BC₄²⁸⁺ as a bow tie, lowest π state: a lower bound from the local energy of a combination of Slater functions

An electron moves around these fixed nuclei, with positions (x, y, z) in bohr:
  1: charge 5 at (0, 0, 0)
  2: charge 6 at (1.39, 0.64, 0)
  3: charge 6 at (1.39, −0.64, 0)
  4: charge 6 at (−1.39, 0.64, 0)
  5: charge 6 at (−1.39, −0.64, 0)
E is the lowest level that is odd in z. In atomic units, without the constant repulsion between the nuclei, H = −∇²/2 + V, where V is the sum over the nuclei of −(charge)/(distance from the nucleus). The lowest such state is χ = z times a positive function, as it has no nodes beyond those that its symmetry forces. Since ∇²χ = 0, ∇²(χf) = χΔf, where Δf = ∇²f + 2∇χ·∇f/χ.
A variational calculation with many Gaussians gives E ≈ −18.09 (computed). The task is to prove a lower bound without a basis set.

Terms that are alike share a coefficient, and are written as sums:
  Σ is over all the nuclei
  Σ_A is over nucleus 1
  Σ_B is over nuclei 2, 3, 4 and 5
  Σ_K is over the pairs (2, 3) and (4, 5), 1.3 apart
  Σ_L is over the pairs (1, 2), (1, 3), (1, 4) and (1, 5), 1.5 apart
  Σ_T is over the triples (1, 2, 3) and (1, 4, 5)
Inside a sum, a, b and d are the electron's distances from the first, second and third nucleus. So |∇a| = 1 and Δa = 4/a, and c = ∇a·∇b is the cosine of the angle between the directions to the two nuclei. Also r² = x² + y² + z².

For a positive function P, which may have cusps but no kink across a surface, the local energy of φ = χP is
  W = Hφ/φ = V − ΔP/(2P).
For any state ψ of this symmetry, integration by parts gives ⟨ψ|H − W|ψ⟩ = ∫|∇ψ − ψ∇φ/φ|²/2 ≥ 0, so E ≥ inf W (Barta's inequality). If P is a linear combination of fixed functions, W ≥ a given bound is one linear constraint on the coefficients for each point, so the best bound comes from linear programs, and needs no integrals. Only a few constraints are active. Adding a multiple of f to P changes W at the rate ((V − W)f − Δf/2)/P. The sum of these rates, weighted by the active constraints' Lagrange multipliers, is the rate at which the best bound starts to change, so it gives the coefficient's sign. The exception is an f that outgrows P far away, as a negative coefficient would then make P negative. Limits are for ε → 0⁺. Where W diverges, the constraint is that its leading coefficient is not negative, and the rates are those of that coefficient. The rates use the printed coefficients. Multipliers and optimized values are only computed. The multipliers add up to 1, apart from those where W diverges, and negligible ones are left out. “Proved” means that P > 0 and W ≥ the bound were verified for all configurations by interval arithmetic on boxes, with 1/r as a coordinate far away, and with each pole bounded through its coefficient. Proved bounds are rounded down, and the gaps and their percentages come from the bounds and E as printed.

Far away, W tends to −k²/2 if P falls off as exp(−kr), so the bound can only approach E if k ≤ √(−2E) ≈ 6.01. Start with equal orbitals on all the nuclei, P = Σ(exp(−5.3a)). At a nucleus, W has a pole with coefficient 10.6/P minus the charge. For one nucleus of each kind:
  nucleus 1: P ≈ 1.001, coefficient 5.589
  nucleus 2: P ≈ 1.001, coefficient 4.589
No pole is negative, and E ≥ −26.9 is proved, which leaves a gap of 8.8 to the computed E.

Each new term comes from a scan of simple ones, with exponents and constants sized from the variational calculation. Every candidate in turn is added, with all the coefficients roughly optimized, and is set aside if that fails or makes them very large. One of the rest is picked by how close its bound comes to the computed E, with a penalty for a long formula. The other candidates shown are sampled afterwards, favouring those that gain, but leaving out any that beat it or nearly tie. Pairs of the candidates shown are tried too, though some may be skipped. A pair is kept only if it looks clearly better than those tried that include the term picked and have no tiny coefficient. The search also tries dropping a term that it added earlier. These tries are reported only when they are adopted.

Round 1. About 70 candidates are tried for a term βf, including these:
  f = Σ_A(a² exp(−5.3a)), Δf = Σ_A((10 − 42.4a + 28.09a²) exp(−5.3a)). It outgrows P far away, so β ≥ 0.
  f = Σ_T((a + b + d) exp(−1.8a − 1.8b − 1.8d)).
  f = Σ_K((a + b)² exp(−2.65a − 2.65b)), Δf = Σ_K((8(a + b)/a − 10.6(a + b)²/a + 8(a + b)/b − 10.6(a + b)²/b + 4(1 + c) − 21.2(1 + c)(a + b) + 14.045(1 + c)(a + b)²) exp(−2.65a − 2.65b)). It outgrows P far away, so β ≥ 0.
  f = Σ_L((a − b)² exp(−2.65a − 2.65b)), Δf = Σ_L((8(a − b)/a − 10.6(a − b)²/a − 8(a − b)/b − 10.6(a − b)²/b + 4(1 − c) + 14.045(1 + c)(a − b)²) exp(−2.65a − 2.65b)).
  f = Σ_L(b² exp(−5.3a)), Δf = Σ_L((10 − 21.2b²/a + 28.09b² − 21.2bc) exp(−5.3a)). It outgrows P far away, so β ≥ 0.
  f = Σ_L((a + b)² exp(−2.65a − 2.65b)), Δf = Σ_L((8(a + b)/a − 10.6(a + b)²/a + 8(a + b)/b − 10.6(a + b)²/b + 4(1 + c) − 21.2(1 + c)(a + b) + 14.045(1 + c)(a + b)²) exp(−2.65a − 2.65b)). It outgrows P far away, so β ≥ 0.
  f = Σ_A(a exp(−5.3a)), Δf = Σ_A((4/a − 31.8 + 28.09a) exp(−5.3a)). It outgrows P far away, so β ≥ 0.
With all the coefficients optimized again:
  f | best β | bound
  Σ_A(a² exp(−5.3a)) | 7.3 | −25.5
  Σ_T((a + b + d) exp(−1.8a − 1.8b − 1.8d)) | 21 | −20.8
  Σ_K((a + b)² exp(−2.65a − 2.65b)) | 4.2 | −22.8
  Σ_L((a − b)² exp(−2.65a − 2.65b)) | −1.5 | −25.2
  Σ_L(b² exp(−5.3a)) | 0.15 | −26.6
  Σ_L((a + b)² exp(−2.65a − 2.65b)) | 9.6 | −21.8
  Σ_A(a exp(−5.3a)) | 2.8 | −26.1
Keep Σ_T((a + b + d) exp(−1.8a − 1.8b − 1.8d)), so that P = Σ(exp(−5.3a)) + β Σ_T((a + b + d) exp(−1.8a − 1.8b − 1.8d)).
With β = 20, E ≥ −20.9 is proved, which leaves a gap of 2.8.
At the optimum, the active constraint is:
  (1) (0, 0.65, 0), 0.65 from nucleus 1: multiplier 1

Round 2. About 70 candidates are tried for a term γf, including these:
  f = Σ_A(a exp(−5.3a)). It outgrows P far away, so γ ≥ 0.
  f = Σ_L(exp(−2.65a − 5.3b)), Δf = Σ_L((−10.6/a − 21.2/b + 7.0225(5 + 4c)) exp(−2.65a − 5.3b)).
  f = Σ_K((a − b)² exp(−2.65a − 2.65b)), Δf = Σ_K((8(a − b)/a − 10.6(a − b)²/a − 8(a − b)/b − 10.6(a − b)²/b + 4(1 − c) + 14.045(1 + c)(a − b)²) exp(−2.65a − 2.65b)).
  f = y² exp(−5.3√(0.5 + r²))/(0.5 + r²), Δf = (2/(0.5 + r²) − 47.7y²/((0.5 + r²)√(0.5 + r²)) − 18y²/(0.5 + r²)² + 28.09r²y²/(0.5 + r²)² + 26.5r²y²/((0.5 + r²)²√(0.5 + r²)) + 8r²y²/(0.5 + r²)³) exp(−5.3√(0.5 + r²)).
  f = Σ_A(a² exp(−5.3a)). It outgrows P far away, so γ ≥ 0.
  f = Σ_A(exp(−10a)), Δf = Σ_A((100 − 40/a) exp(−10a)).
  f = Σ_K(exp(−4.24a − 1.06b) + exp(−1.06a − 4.24b)), Δf = Σ_K((−16.96/a − 4.24/b + 1.1236(17 + 8c)) exp(−4.24a − 1.06b) + (−4.24/a − 16.96/b + 1.1236(17 + 8c)) exp(−1.06a − 4.24b)).
With all the coefficients optimized again:
  f | rate at (1) | best γ | bound
  Σ_A(a exp(−5.3a)) | 0.48 | 2.4 | −20.31
  Σ_L(exp(−2.65a − 5.3b)) | −0.0065 | −9.6 | −20.76
  Σ_K((a − b)² exp(−2.65a − 2.65b)) | −0.0041 | no gain (meaning under about 1% of what is left to gain)
  y² exp(−5.3√(0.5 + r²))/(0.5 + r²) | 0.27 | 1.1 | −20.52
  Σ_A(a² exp(−5.3a)) | 0.40 | 3.8 | −19.35
  Σ_A(exp(−10a)) | −0.19 | −0.31 | −20.77
  Σ_K(exp(−4.24a − 1.06b) + exp(−1.06a − 4.24b)) | −0.041 | −0.98 | −20.78
Keep Σ_A(a² exp(−5.3a)), so that P = Σ(exp(−5.3a)) + β Σ_T((a + b + d) exp(−1.8a − 1.8b − 1.8d)) + γ Σ_A(a² exp(−5.3a)).
With γ = 4 and β = 11, E ≥ −19.36 is proved, which leaves a gap of 1.3.
At the optimum, the active constraints are:
  (1) (0.64, 1.2, 0), 0.94 from nucleus 2: multiplier 0.73
  (2) (0, 0.41, 0), 0.41 from nucleus 1: multiplier 0.27

Round 3. About 70 candidates are tried for a term δf, including these:
  f = Σ_L((a + b)² exp(−2.65a − 2.65b)).
  f = Σ_K((a + b)² exp(−2.65a − 2.65b)).
  f = Σ_B(exp(−5.3a)/(2 + a)), Δf = Σ_B((−21.2/(a(2 + a)) + 28.09/(2 + a) − 4/(a(2 + a)²) + 10.6/(2 + a)² + 2/(2 + a)³) exp(−5.3a)).
  f = z² exp(−5.3√(0.5 + r²))/(0.5 + r²), Δf = (6/(0.5 + r²) − 47.7z²/((0.5 + r²)√(0.5 + r²)) − 18z²/(0.5 + r²)² + 28.09r²z²/(0.5 + r²)² + 26.5r²z²/((0.5 + r²)²√(0.5 + r²)) + 8r²z²/(0.5 + r²)³) exp(−5.3√(0.5 + r²)).
With all the coefficients optimized again:
  f | rates at (1), (2) | weighted sum | best δ | bound
  Σ_L((a + b)² exp(−2.65a − 2.65b)) | 1.4, −0.18 | 0.97 | 0.27 | −19.14
  Σ_K((a + b)² exp(−2.65a − 2.65b)) | 0.060, −0.14 | 0.006 | no gain
  Σ_B(exp(−5.3a)/(2 + a)) | −0.19, −0.020 | −0.14 | −1.4 | −19.11
  z² exp(−5.3√(0.5 + r²))/(0.5 + r²) | −0.011, −0.18 | −0.057 | −0.97 | −19.30
Keep Σ_B(exp(−5.3a)/(2 + a)), so that P = Σ(exp(−5.3a)) + β Σ_T((a + b + d) exp(−1.8a − 1.8b − 1.8d)) + γ Σ_A(a² exp(−5.3a)) + δ Σ_B(exp(−5.3a)/(2 + a)).
With δ = −1.4, γ = 4 and β = 9, E ≥ −19.14 is proved, which leaves a gap of 1.1.

Round 4. So far k = 5.3. Try other values in P = Σ(exp(−ka)) + β Σ_T((a + b + d) exp(−ka/3 − kb/3 − kd/3)) + γ Σ_A(a² exp(−ka)) + δ Σ_B(exp(−ka)/(2 + a)), with k/3 rounded up to two digits, optimizing the coefficients for each:
  k = 4.3: −19.86
  k = 4.8: −19.41
  k = 5.2: −19.07
  k = 5.3: −19.12
  k = 5.6: −19.75
  k = 6: −20.84
Keep k = 5.2, so that P = Σ(exp(−5.2a)) + β Σ_T((a + b + d) exp(−1.8a − 1.8b − 1.8d)) + γ Σ_A(a² exp(−5.2a)) + δ Σ_B(exp(−5.2a)/(2 + a)).
With δ = −1.4, γ = 4 and β = 8, E ≥ −19.11 is proved, which leaves a gap of 1.0.
At the optimum, the active constraints are:
  (1) (0.59, 1.11, 0), 0.93 from nucleus 2: multiplier 0.82
  (2) (0, 0.42, 0), 0.42 from nucleus 1: multiplier 0.18
  (3) (1.39 + ε, 0.64, 0), on nucleus 2: the coefficient of 1/ε in W, multiplier 0.032

Round 5. About 70 candidates are tried for a term ηf, including these:
  f = Σ_L(exp(−1.04a − 4.16b)), Δf = Σ_L((−4.16/a − 16.64/b + 1.0816(17 + 8c)) exp(−1.04a − 4.16b)).
  f = Σ_L((a + b) exp(−2.6a − 2.6b)), Δf = Σ_L((4/a − 10.4(a + b)/a + 4/b − 10.4(a + b)/b − 10.4(1 + c) + 13.52(1 + c)(a + b)) exp(−2.6a − 2.6b)).
  f = Σ_B(a³ exp(−5.2a)), Δf = Σ_B((18a − 52a² + 27.04a³) exp(−5.2a)). It outgrows P far away, so η ≥ 0.
With all the coefficients optimized again:
  f | rates at (1), (2), (3) | weighted sum | best η | bound
  Σ_L(exp(−1.04a − 4.16b)) | 0.22, −0.11, 0.89 | 0.19 | 1.1 | −18.92
  Σ_L((a + b) exp(−2.6a − 2.6b)) | 0.67, −0.017, −0.18 | 0.54 | 0.66 | −18.72
  Σ_B(a³ exp(−5.2a)) | 0.74, −0.14, −0.038 | 0.58 | 0.23 | −19.00
Keep Σ_L((a + b) exp(−2.6a − 2.6b)), so that P = Σ(exp(−5.2a)) + β Σ_T((a + b + d) exp(−1.8a − 1.8b − 1.8d)) + γ Σ_A(a² exp(−5.2a)) + δ Σ_B(exp(−5.2a)/(2 + a)) + η Σ_L((a + b) exp(−2.6a − 2.6b)).
With η = 0.66, δ = −1.5, γ = 3.1 and β = 5, E ≥ −18.74 is proved, which leaves a gap of 0.65.
At the optimum, the active constraints are:
  (1) (0, 0.48, 0), 0.48 from nucleus 1: multiplier 0.31
  (2) (1.7, 0, 0), 0.71 from nuclei 2 and 3: multiplier 0.23
  (3) (0.52, 1.01, 0), 0.95 from nucleus 2: multiplier 0.23
  (4) (1.22, 0.36, 0), 0.33 from nucleus 2: multiplier 0.23

Round 6. About 60 candidates are tried for a term ζf, including these:
  f = Σ_K(exp(−5.2b)/(0.5 + a) + exp(−5.2a)/(0.5 + b)), Δf = Σ_K((−20.8/(a(0.5 + b)) + 27.04/(0.5 + b) − 4/(b(0.5 + b)²) + 10.4c/(0.5 + b)² + 2/(0.5 + b)³) exp(−5.2a) + (−20.8/(b(0.5 + a)) + 27.04/(0.5 + a) − 4/(a(0.5 + a)²) + 10.4c/(0.5 + a)² + 2/(0.5 + a)³) exp(−5.2b)).
  f = Σ_K(exp(−2.6a − 2.6b)/(a + b)), Δf = Σ_K((−10.4/(a(a + b)) − 10.4/(b(a + b)) + 13.52(1 + c)/(a + b) − 4/(a(a + b)²) − 4/(b(a + b)²) + 10.4(1 + c)/(a + b)² + 4(1 + c)/(a + b)³) exp(−2.6a − 2.6b)).
  f = Σ_A(exp(−5.2a)), Δf = Σ_A((27.04 − 20.8/a) exp(−5.2a)).
  f = Σ_K(exp(−2.6a − 2.6b)), Δf = Σ_K((−10.4/a − 10.4/b + 13.52(1 + c)) exp(−2.6a − 2.6b)).
  f = Σ_L((a + b)² exp(−2.6a − 2.6b)), Δf = Σ_L((8(a + b)/a − 10.4(a + b)²/a + 8(a + b)/b − 10.4(a + b)²/b + 4(1 + c) − 20.8(1 + c)(a + b) + 13.52(1 + c)(a + b)²) exp(−2.6a − 2.6b)).
With all the coefficients optimized again:
  f | rates at (1), (2), (3), (4) | weighted sum | best ζ | bound
  Σ_K(exp(−5.2b)/(0.5 + a) + exp(−5.2a)/(0.5 + b)) | −0.047, 0.24, −0.35, 4.2 | 0.93 | 0.52 | −18.63
  Σ_K(exp(−2.6a − 2.6b)/(a + b)) | −0.010, 1.9, −0.040, 1.1 | 0.68 | 2.1 | −18.52
  Σ_A(exp(−5.2a)) | 0.43, −0.021, −0.33, −0.12 | 0.025 | no gain
  Σ_K(exp(−2.6a − 2.6b)) | −0.028, 2.1, −0.072, 0.78 | 0.64 | 2.4 | −18.50
  Σ_L((a + b)² exp(−2.6a − 2.6b)) | −0.27, −0.49, 1.4, −1.5 | −0.22 | no gain
Keep Σ_K(exp(−2.6a − 2.6b)), so that P = Σ(exp(−5.2a)) + β Σ_T((a + b + d) exp(−1.8a − 1.8b − 1.8d)) + γ Σ_A(a² exp(−5.2a)) + δ Σ_B(exp(−5.2a)/(2 + a)) + η Σ_L((a + b) exp(−2.6a − 2.6b)) + ζ Σ_K(exp(−2.6a − 2.6b)).
With ζ = 2, η = 2.8, δ = −1.49, γ = 2.7 and β = 1.72, E ≥ −18.52 is proved, which leaves a gap of 0.43.
At the optimum, the active constraints are:
  (1) (0.96, 0.4, 0), 0.49 from nucleus 2: multiplier 0.43
  (2) (0, 0.02, 0.49), 0.49 from nucleus 1: multiplier 0.4
  (3) (0, 0.5, 0), 0.50 from nucleus 1: multiplier 0.17
  (4) (1.39 + ε, 0.64, 0), on nucleus 2: the coefficient of 1/ε in W, multiplier 0.024

Round 7. About 60 candidates are tried for a term κf, including these:
  f = Σ_L(exp(−2.6a − 2.6b)), Δf = Σ_L((−10.4/a − 10.4/b + 13.52(1 + c)) exp(−2.6a − 2.6b)).
  f = Σ_A(a exp(−5.2a)), Δf = Σ_A((4/a − 31.2 + 27.04a) exp(−5.2a)).
  f = r² exp(−5.2√(0.5 + r²)), Δf = (10 + 27.04r⁴/(0.5 + r²) + 5.2r⁴/((0.5 + r²)√(0.5 + r²)) − 46.8r²/√(0.5 + r²)) exp(−5.2√(0.5 + r²)).
  f = Σ_A(exp(−10a)).
With all the coefficients optimized again:
  f | rates at (1), (2), (3), (4) | weighted sum | best κ | bound
  Σ_L(exp(−2.6a − 2.6b)) | 0.46, −0.11, −0.019, −0.043 | 0.15 | 1.1 | −18.409
  Σ_A(a exp(−5.2a)) | −0.19, 0.52, 0.43, −0.0072 | 0.20 | 1.4 | −18.396
  r² exp(−5.2√(0.5 + r²)) | −0.038, −0.062, −0.058, −0.0049 | −0.051 | −2.8 | −18.403
  Σ_A(exp(−10a)) | −0.0054, −0.48, −0.45, −0.0000030 | −0.27 | −0.33 | −18.430
Keep Σ_A(a exp(−5.2a)), so that P = Σ(exp(−5.2a)) + β Σ_T((a + b + d) exp(−1.8a − 1.8b − 1.8d)) + γ Σ_A(a² exp(−5.2a)) + δ Σ_B(exp(−5.2a)/(2 + a)) + η Σ_L((a + b) exp(−2.6a − 2.6b)) + ζ Σ_K(exp(−2.6a − 2.6b)) + κ Σ_A(a exp(−5.2a)).
With κ = 1.4, ζ = 5, η = 6, δ = −1, γ = 3.2 and β = 2.3, E ≥ −18.41 is proved, which leaves a gap of 0.32.
At the optimum, the active constraints are:
  (1) (1, 0.47, 0), 0.43 from nucleus 2: multiplier 0.52
  (2) (0, 0, 0.8), 0.80 from nucleus 1: multiplier 0.35
  (3) (0, 0, 0.34), 0.34 from nucleus 1: multiplier 0.08
  (4) (0.9, 0, 0), 0.81 from nuclei 2 and 3: multiplier 0.05

Round 8. About 60 candidates are tried for a term νf, including these:
  f = Σ_L((a² − b²) exp(−10a)), Δf = Σ_L((−80a + 40b²/a + 100a² − 100b² + 40bc) exp(−10a)).
  f = Σ_L(exp(−5.2b)/(0.5 + a)), Δf = Σ_L((−20.8/(b(0.5 + a)) + 27.04/(0.5 + a) − 4/(a(0.5 + a)²) + 10.4c/(0.5 + a)² + 2/(0.5 + a)³) exp(−5.2b)).
  f = Σ_L(exp(−2.6a − 5.2b)), Δf = Σ_L((−10.4/a − 20.8/b + 6.76(5 + 4c)) exp(−2.6a − 5.2b)).
  f = Σ_K(exp(−5a − 5b)), Δf = Σ_K((−20/a − 20/b + 50 + 50c) exp(−5a − 5b)).
  f = Σ_L(exp(−1.04a − 4.16b)).
  f = Σ_L((a² − b²) exp(−15a)), Δf = Σ_L((−120a + 60b²/a + 225a² − 225b² + 60bc) exp(−15a)).
With all the coefficients optimized again:
  f | rates at (1), (2), (3), (4) | weighted sum | best ν | bound
  Σ_L((a² − b²) exp(−10a)) | 0.015, 0.52, 1.3, 0.089 | 0.30 | 0.017 | −18.39
  Σ_L(exp(−5.2b)/(0.5 + a)) | 0.72, −0.024, −0.029, −0.21 | 0.35 | 0.24 | −18.31
  Σ_L(exp(−2.6a − 5.2b)) | 0.22, −0.0048, −0.0068, 0.019 | 0.11 | 1.2 | −18.30
  Σ_K(exp(−5a − 5b)) | −0.0010, −0.000013, −0.000019, −0.00054 | −0.00055 | −35 | −18.38
  Σ_L(exp(−1.04a − 4.16b)) | 0.76, −0.045, −0.064, −0.064 | 0.37 | 0.23 | −18.31
  Σ_L((a² − b²) exp(−15a)) | 0.00013, 0.027, 3.1, 0.0024 | 0.26 | no gain
Keep Σ_L(exp(−2.6a − 5.2b)), so that P = Σ(exp(−5.2a)) + β Σ_T((a + b + d) exp(−1.8a − 1.8b − 1.8d)) + γ Σ_A(a² exp(−5.2a)) + δ Σ_B(exp(−5.2a)/(2 + a)) + η Σ_L((a + b) exp(−2.6a − 2.6b)) + ζ Σ_K(exp(−2.6a − 2.6b)) + κ Σ_A(a exp(−5.2a)) + ν Σ_L(exp(−2.6a − 5.2b)).
With ν = 1, κ = 1, ζ = 2.8, η = 3.7, δ = −1.46, γ = 3.6 and β = 2.9, E ≥ −18.31 is proved, which leaves a gap of 0.22.

In all, P = Σ(exp(−5.2a)) + 2.9 Σ_T((a + b + d) exp(−1.8a − 1.8b − 1.8d)) + 3.6 Σ_A(a² exp(−5.2a)) − 1.46 Σ_B(exp(−5.2a)/(2 + a)) + 3.7 Σ_L((a + b) exp(−2.6a − 2.6b)) + 2.8 Σ_K(exp(−2.6a − 2.6b)) + Σ_A(a exp(−5.2a)) + Σ_L(exp(−2.6a − 5.2b))
gives E ≥ −18.31. The gap is 1.2% of the binding energy, −E.